Contact forces on a line: energy bounds for AAAABB with masses 1 : 3

Particles on a continuous line, at zero total momentum, have H = Σpᵢ²/2mᵢ − Σgᵢⱼ δ(xᵢ − xⱼ), with ħ = 1, masses m_A = 1 and m_B = 3, and couplings g_AA = 1, g_AB = 4 and g_BB = −1. Like particles are bosons. Bound the bottom E of the spectrum of AAAABB, and test its stability.

Bounds given as decimals are rounded outwards (lower ones down, upper ones up), and decimal values of ε down. Percentages come from the printed numbers.

Pairs. If the kinetic energy is shared out as Σaᵢⱼpᵢⱼ², with pᵢⱼ conjugate to xᵢ − xⱼ, each attractive pair contributes at least −g²/4a. With μ the reduced mass, the naive a = 1/(10μ) drops the pairs' overall motion, and Hall and Post's a = (mᵢ + mⱼ)/(2μΣm) does not. Their optimized version also mixes spectators' momenta into each pᵢⱼ (particles are numbered alphabetically). Percentages are gaps to the best upper bound, relative to its size.
The attractive pairs AA and AB get a = (1/5, 2/15) and E ≥ 6 × (−5/4) + 8 × (−30) = −495/2 (205%), or a = (1/5, 4/15) and E ≥ 6 × (−5/4) + 8 × (−15) = −255/2 (57%). With p₁₂ = (p₁ − p₂)/2 and p₁₅ = (p₁ − p₅)/2 − (17/70)(p₂ + p₃ + p₄) − (11/70)p₆, the shares can be a = (0.10987, 0.35347), rounded down, and E ≥ −104.19 (28%).

Orderings. Cut space into the orderings of the particles, and split each contact's g into shares y and y′ for the two orderings that meet there. In one ordering, give the particles numbers u that step up by y from left to right. Completing the squares |∂ᵢΨ + 2mᵢuᵢΨ|², with Σmu shifted to 0, absorbs those shares and leaves the energy ε = −2[Σmu² − (Σmu)²/Σm], so E ≥ min ε. One choice is y = g/2. Another is Barta's, 2mᵢuᵢ = −∂ᵢ ln ψ for ψ = exp(−Σκᵢⱼ|xᵢ − xⱼ|) with κ = μg, and then ε is ψ's local energy. Mirror images are counted together.
Here κ = 1/2 (AA), 3 (AB) and −3/2 (BB).
ordering | ε for y = g/2 | 2mu from ψ | its ε
AAAABB | −133/4 | −15/2, −13/2, −11/2, −9/2, 27/2, 21/2 | −493/4
AAABAB | −2681/20 | −15/2, −13/2, −11/2, 15/2, 3/2, 21/2 | −373/4
AAABBA | −133/4 | −15/2, −13/2, −11/2, 15/2, 9/2, 15/2 | −421/4
AABAAB | −2521/20 | −15/2, −13/2, 3/2, 1/2, 3/2, 21/2 | −277/4
AABABA | −2969/20 | −15/2, −13/2, 3/2, 1/2, 9/2, 15/2 | −325/4
AABBAA | −133/4 | −15/2, −13/2, 3/2, −3/2, 13/2, 15/2 | −397/4
ABAAAB | −2249/20 | −15/2, −9/2, −1/2, 1/2, 3/2, 21/2 | −205/4
ABAABA | −533/4 | −15/2, −9/2, −1/2, 1/2, 9/2, 15/2 | −253/4
BAAAAB | −373/4 | −21/2, −3/2, −1/2, 1/2, 3/2, 21/2 | −157/4
Halving is limited by AABABA, where u = (0, 1/2, 5/2, 9/2, 13/2, 17/2) and E ≥ −2[953/4 − (81/2)²/10] = −2969/20 (83%). Barta's choice is limited by AAAABB, and gives E ≥ −493/4 (52%).

Best shares. Maximizing min ε, with y + y′ ≥ g at each contact, is a convex problem, whose solution is rounded here. The last column compares its multipliers with the orderings' probabilities in the best one-term trial state, each rounded so that they add up to 1.
ordering | y | ε | probability
AAAABB | 0.5, 0.5, 0.5, 3.56, −0.5 | −82.38 | 0.078 / 0.061
AAABAB | 0.5, 0.5, 3, 0.44, 1.05 | −81.96 | 0.106 / 0.096
AAABBA | 0.5, 0.5, 3.39, −0.5, 2.95 | −82.32 | 0.185 / 0.160
AABAAB | 0.5, 2.56, 1, 0.5, 1.39 | −82.29 | 0.111 / 0.123
AABABA | 0.5, 2.83, 0.61, 0.82, 2.61 | −82.31 | 0.207 / 0.205
AABBAA | 0.5, 3.18, −0.5, 3.18, 0.5 | −82.15 | 0.118 / 0.111
ABAAAB | 2.17, 1.44, 0.5, 0.5, 1.63 | −82.09 | 0.088 / 0.115
ABAABA | 2.37, 1.17, 0.5, 1.17, 2.37 | −81.91 | 0.086 / 0.095
BAAAAB | 1.83, 0.5, 0.5, 0.5, 1.83 | −82.38 | 0.021 / 0.034
So E ≥ −82.38, and with six decimals in y, E ≥ −82.21 (1.3%, 0.09 s).

Upper bounds. The state exp(−Σ c × gap between neighbours) is continuous if each rate c depends only on the two groups that the gap separates, and an ordering then has weight Π1/c, as does its mirror image.
Barta's ψ has c = 15/2 (A|AAABB), 21/2 (B|AAAAB), 14 (AA|AABB), 12 (AB|AAAB), 24 (BB|AAAA), 39/2 (AAA|ABB) and 25/2 (AAB|AAB), and the weighted mean of its ε gives E ≤ −77.70. Rates (7.2, 12, 13, 14, 22, 18, 14) give −80.25, and a sum of six such terms gives −81.14 (9.2 s).

Result. The same method bounds the fragments, whose energies are the break-up thresholds. For the whole cluster, −82.21 ≤ E ≤ −81.14. The thresholds obey E(AAABB) ≥ −54.49, E(AAAAB) ≥ −36.41, E(AABB) + E(AA) ≥ −31.68 and E(AAAB) + E(AB) ≥ −29.96, and the rest are no lower than the last, so AAAABB is stable by at least 26.